Limits on short-range order in an alloy on the breathing kagome lattice

The infinite breathing kagome lattice has sites (0,0), (2,0), (0,2), repeated with periods (5,0) and (0,5), with metric R² = x² + xy + y². A fraction θ of the sites hold solute atoms (n = 1), and the rest host atoms (n = 0). Each symmetry class of pairs has a mean P = ⟨nᵢnⱼ⟩ and a Warren–Cowley parameter α = (P − θ²)/(θ − θ²).

class | R² | example | pairs per site
1 | 4 | (0,0) to (2,0) | 1
2 | 9 | (−3,0) to (0,0) | 1
4 | 25 | (0,0) to (5,0) | 2
4′ | 25 | (0,2) to (5,2) | 1

Bound α₄′ from both sides, over all arrangements with (θ, α₁, α₂, α₄) = (1/2, −0.3, 0.3, −0.7), (2/5, 0.75, 0.5, 0.25), (1/5, 0.75, −0.15, −0.25), (1/3, −0.5, −0.4, −0.5) or (1/2, −0.25, −0.3, 0.1).

An inequality that holds in every state of a small cluster can be averaged over all the cluster's symmetry images. That makes it a linear constraint on the moments (θ, P₁, P₂, P₄, P₄′) in any configuration, periodic or not. Below, a, b, c, … are the values on a cluster's sites, in order, and brackets give the classes of their pairs. Coexisting domains of periodic structures attain any weighted mean of their moments.

For (1/2, −0.3, 0.3, −0.7), P = (1 + α)/4.
On the equilateral triangle a (0,0), b (2,0), c (0,2) [all pairs in class 1], the integer N = a+b+c has ⟨N⟩ = 3θ and ⟨N²⟩ = 3θ + 6P₁, so (N−1)(N−2) ≥ 0 gives L₁ = 1 − 3θ + 3P₁ ≥ 0.
P₁ = (3θ + L₁ − 1)/3 ≥ 1/6, so α₁ ≥ −1/3. Let I be solute atoms only where x ≡ 2 mod 5 (3-site cell), with moments (1/3, 0, 0, 1/3, 1/3). Let II be host atoms only where y ≡ 2 mod 5 (3-site cell), with moments (2/3, 1/3, 1/3, 2/3, 2/3). The mixture (1/2) I + (1/2) II attains it.
On (0,0), (2,0) [in class 1], L₂ = ⟨b(1−a)⟩ = θ − P₁ ≥ 0.
P₁ = θ − L₂ ≤ 1/2, so α₁ ≤ 1. Let III be the pure host, with moments (0, 0, 0, 0, 0). Let IV be the pure solute, with moments (1, 1, 1, 1, 1). The mixture (1/2) III + (1/2) IV attains it.

Now fix α₁ = −0.3, so that P₁ = 7/40.
On the equilateral triangle a (0,−3), b (−3,0), c (0,0) [all pairs in class 2], (a+b+c−1)(a+b+c−2) ≥ 0 gives L₃ = 1 − 3θ + 3P₂ ≥ 0.
P₂ = (3θ + L₃ − 1)/3 ≥ 1/6, so α₂ ≥ −1/3. Let V be solute atoms only where x − y ≡ 0, 2, 13 mod 15 (9-site cell), with moments (1/3, 1/3, 0, 0, 0). The mixture (19/40) I + (1/40) V + (1/2) II attains it.
On (−3,0), (0,0) [in class 2], L₄ = ⟨a(1−b)⟩ = θ − P₂ ≥ 0.
P₂ = θ − L₄ ≤ 1/2, so α₂ ≤ 1. Let VI be solute atoms only where x − y ≡ 0 mod 3 (9-site cell), with moments (1/3, 0, 1/3, 0, 0). Let VII be host atoms only where x − y ≡ 0 mod 3 (9-site cell), with moments (2/3, 1/3, 2/3, 1/3, 1/3). The mixture (1/40) III + (9/20) VI + (21/40) VII attains it.

Now fix α₂ = 0.3, so that P₁ = 7/40 and P₂ = 13/40.
On a (0,−3), b (−3,0), c (2,0), d (0,2) [cd in class 1; ab in 2; bc, da in 4], one of a = b, b ≠ c, c ≠ d, d ≠ a must fail. Their failure rates obey (2θ − 2P₂) + 2(1 − 2θ + 2P₄) + (1 − 2θ + 2P₁) ≥ 1, or L₅ = 1 − 2θ + P₁ − P₂ + 2P₄ ≥ 0.
P₄ = (2θ + P₂ + L₅ − 1 − P₁)/2 ≥ 3/40, so α₄ ≥ −7/10. Let VIII be solute atoms only at (0,0), (2,0), (5,2), (2,5), (5,5), with periods (10,0), (0,10) (12-site cell), with moments (5/12, 1/12, 1/4, 0, 1/3). Let IX be solute atoms only at (0,0), (2,0), (0,2), (5,2), (2,5), (5,5), with periods (10,0), (0,10) (12-site cell), with moments (1/2, 1/4, 1/4, 0, 1/2). Let X be host atoms only at (0,0), (0,2), (5,2), (2,5), (5,5), with periods (10,0), (0,10) (12-site cell), with moments (7/12, 1/4, 5/12, 1/6, 1/2). The mixture (9/20) VIII + (1/10) IX + (9/20) X attains it.
On (−3,0), (0,0), (2,0) [bc in 1; ab in 2; ac in 4], (b+c−a)(b+c−a−1) ≥ 0 gives L₆ = θ + P₁ − P₂ − P₄ ≥ 0.
P₄ = θ + P₁ − P₂ − L₆ ≤ 7/20, so α₄ ≤ 2/5. The mixture (1/40) III + (9/20) VI + (21/40) II attains it.

Now fix α₄ = −0.7, so that P₁ = 7/40, P₂ = 13/40 and P₄ = 3/40.
On (0,0), (5,0), (0,5) [ab, ac in 4; bc in 4′], (a+b+c−1)(a+b+c−2) ≥ 0 gives L₇ = 1 − 3θ + 2P₄ + P₄′ ≥ 0.
P₄′ = 3θ + L₇ − 1 − 2P₄ ≥ 7/20, so α₄′ ≥ 2/5. Let XI be solute atoms only at (−3,0), (0,0), (0,2), (5,2), (2,5), (5,5), with periods (10,0), (0,10) (12-site cell), with moments (1/2, 1/6, 1/3, 1/12, 1/3). The mixture (9/10) XI + (1/10) IX attains it.
On a (5,2), b (2,5), c (2,0), d (0,2) [cd in 1; ab in 2; bc, da in 4′], one of a = b, b = c, c ≠ d, d = a must fail. Their failure rates obey (2θ − 2P₂) + 2(2θ − 2P₄′) + (1 − 2θ + 2P₁) ≥ 1, or L₈ = 2θ + P₁ − P₂ − 2P₄′ ≥ 0.
P₄′ = (2θ + P₁ − P₂ − L₈)/2 ≤ 17/40, so α₄′ ≤ 7/10. The mixture (9/20) VIII + (1/10) IX + (9/20) X attains it. These bounds on α₄′ span 15% of a lone pair's range, −1 to 1. They rule out α₄′ = 0.

For (2/5, 0.75, 0.5, 0.25), P = (4 + 6α)/25, so P₁ = 17/50, P₂ = 7/25 and P₄ = 11/50.
On a (−5,2), b (−3,0), c (0,0), d (0,2) [ab, cd in 1; bc in 2; da in 4′], one of a = b, b = c, c = d, d ≠ a must fail. Their failure rates obey 2(2θ − 2P₁) + (2θ − 2P₂) + (1 − 2θ + 2P₄′) ≥ 1, or L₉ = 2θ − 2P₁ − P₂ + P₄′ ≥ 0.
P₄′ = 2P₁ + P₂ + L₉ − 2θ ≥ 4/25, so α₄′ ≥ 0. Let XII be host atoms only at (0,−3), (−5,0), (−3,0), (0,0), (2,0), (−5,2), (0,2), (−5,5), (−3,5), (0,5), (7,5), (−5,7), with periods (15,0), (0,15) (27-site cell), with moments (5/9, 4/9, 4/9, 1/3, 2/9). The mixture (6/25) III + (9/50) V + (27/50) XII + (1/25) IV attains it.
On the parallelogram a (5,0), b (5,2), c (0,2), d (0,0) [ab, cd in 1; da in 4; bc in 4′], one of a = b, b = c, c = d, d ≠ a must fail. Their failure rates obey 2(2θ − 2P₁) + (2θ − 2P₄′) + (1 − 2θ + 2P₄) ≥ 1, or L₁₀ = 2θ − 2P₁ + P₄ − P₄′ ≥ 0.
P₄′ = 2θ − 2P₁ + P₄ − L₁₀ ≤ 17/50, so α₄′ ≤ 3/4. The mixture (9/25) III + (9/50) V + (6/25) IX + (11/50) IV attains it. These bounds on α₄′ span 45% of a lone pair's range, −2/3 to 1.

For (1/5, 0.75, −0.15, −0.25), P = (1 + 4α)/25, so P₁ = 4/25, P₂ = 2/125 and P₄ = 0.
Trivially P₄′ ≥ 0, so α₄′ ≥ −1/4. Let XIII be solute atoms only where x − y ≡ 0, 7, 8 mod 15 (9-site cell), with moments (1/3, 0, 0, 0, 0). The mixture (2/5) III + (9/125) XIII + (6/125) VI + (12/25) V attains it.
P₄′ = 2θ − 2P₁ + P₄ − L₁₀ ≤ 2/25, so α₄′ ≤ 1/4. Let XIV be solute atoms only at (0,0), (2,0), (0,2), (5,2), with periods (10,0), (0,10) (12-site cell), with moments (1/3, 1/4, 0, 0, 1/6). The mixture (54/125) III + (36/125) XIV + (27/125) V + (8/125) IX attains it. These bounds on α₄′ span 40% of a lone pair's range, −1/4 to 1.

For (1/3, −0.5, −0.4, −0.5), P = (1 + 2α)/9, so P₁ = 0, P₂ = 1/45 and P₄ = 0.
Trivially P₄′ ≥ 0, so α₄′ ≥ −1/2. The mixture (14/15) XIII + (1/15) VI attains it.
On a (0,−5), b (−5,0), c (−3,0), d (0,0), e (2,0), f (−5,2), g (0,2), add these lines, whose means follow the arrows:
  −(b + e) − 2(c + d) → −6θ
  2(bc + bf + cf + de + dg + eg) → 12P₁
  2cd → 2P₂
  2bd + ce → 3P₄
  −ab − 2fg → −3P₄′
  ae − ef → 0, in a further class 5, with R² = 39
Over 2⁷ states the least sum is −2, so L₁₁ = 2 − 6θ + 12P₁ + 2P₂ + 3P₄ − 3P₄′ ≥ 0.
P₄′ = (2 − 6θ + 12P₁ + 2P₂ + 3P₄ − L₁₁)/3 ≤ 2/135, so α₄′ ≤ −13/30. Let XV be solute atoms only at (0,−3), (−3,0), (0,0), (5,5), with periods (10,0), (0,10) (12-site cell), with moments (1/3, 0, 1/4, 0, 1/6). The mixture (41/45) XIII + (4/45) XV attains it. These bounds on α₄′ span 4.4% of a lone pair's range, −1/2 to 1. They rule out α₄′ = 0.

For (1/2, −0.25, −0.3, 0.1), P = (1 + α)/4, so P₁ = 3/16, P₂ = 7/40 and P₄ = 11/40.
On the sites of L₇, (b+c−a)(b+c−a−1) ≥ 0 gives L₁₂ = θ − 2P₄ + P₄′ ≥ 0.
P₄′ = 2P₄ + L₁₂ − θ ≥ 1/20, so α₄′ ≥ −4/5. Let XVI be solute atoms only at (0,−3), (0,0), (5,0), (0,2), (−3,5), (2,5), with periods (10,0), (0,10) (12-site cell), with moments (1/2, 1/6, 1/6, 1/4, 0). Let XVII be host atoms only where 2x − y ≡ 0, 3, 4, 5, 10, 14, 18, 24, 33 mod 35 (21-site cell), with moments (4/7, 3/7, 2/7, 5/14, 1/7). The mixture (3/40) I + (33/40) XVI + (7/80) XVII + (1/80) IV attains it.
On a (0,−3), b (5,−3), c (−3,0), d (0,0), e (2,0), f (5,0), g (0,2), k (5,2), l (−3,5), m (0,5), o (2,5), add:
  3(k + o) − 3(f + m) − 6(a + b + c + l) − 8(d + e + g) → −48θ
  3(fk + mo) + 2(de + dg + eg) → 12P₁
  5(be + bf + ef + gl + gm + lm) + 2(ac + ad + cd) → 36P₂
  2(ag + bg + ce + df + dm + el) → 12P₄
  −3(eo + gk) − 6fm → −12P₄′
  2(ae + bd + cg + dl) − (em + fg) − 3(fo + km) → 0, in a further class 3, with R² = 19
  2(af + al + bc + cm) − (bm + fl) − 3(bo + kl) → 0, in a further class 6, with R² = 49
Over 2¹¹ states the least sum is −18, so L₁₃ = 3 − 8θ + 2P₁ + 6P₂ + 2P₄ − 2P₄′ ≥ 0.
P₄′ = (3 − 8θ + 2P₁ + 6P₂ + 2P₄ − L₁₃)/2 ≤ 39/80, so α₄′ ≤ 19/20. Let XVIII be solute atoms only at (0,−15), (2,−15), (0,−13), (2,−10), (0,−8), (−5,−5), (2,−5), (5,−5), (7,−5), (10,−3), (−10,0), (−8,0), (0,0), (2,0), (10,0), (−10,2), (−5,2), (0,2), (5,2), (−8,5), (2,5), (7,5), (0,10), (−5,12), (0,12), (0,15), with periods (15,10), (−10,25) (57-site cell), with moments (26/57, 4/19, 7/57, 3/38, 1/3). Let XIX be solute atoms only where 2x + y ≡ 2, 4, 9 mod 10 (6-site cell), with moments (1/2, 1/6, 1/6, 1/3, 1/2). Let XX be host atoms only at (2,−15), (0,−10), (2,−10), (0,−8), (−5,−5), (2,−5), (5,−5), (12,−5), (−10,0), (−8,0), (0,0), (2,0), (10,0), (−5,2), (0,2), (5,2), (10,2), (−5,5), (2,5), (−10,7), (0,7), (−5,10), (2,10), (0,15), (2,15), (0,17), with periods (15,10), (−10,25) (57-site cell), with moments (31/57, 17/57, 4/19, 1/6, 8/19). Let XXI be host atoms only at (0,0), (2,0), (0,2), (5,2), (2,5), with periods (10,0), (0,10) (12-site cell), with moments (7/12, 5/12, 1/4, 1/6, 1/2). The mixture (57/800) XVIII + (63/80) XIX + (1/10) IX + (19/2400) XX + (1/30) XXI attains it. These bounds on α₄′ span 88% of a lone pair's range, −1 to 1.

The searches whose results were kept took 0.7 s.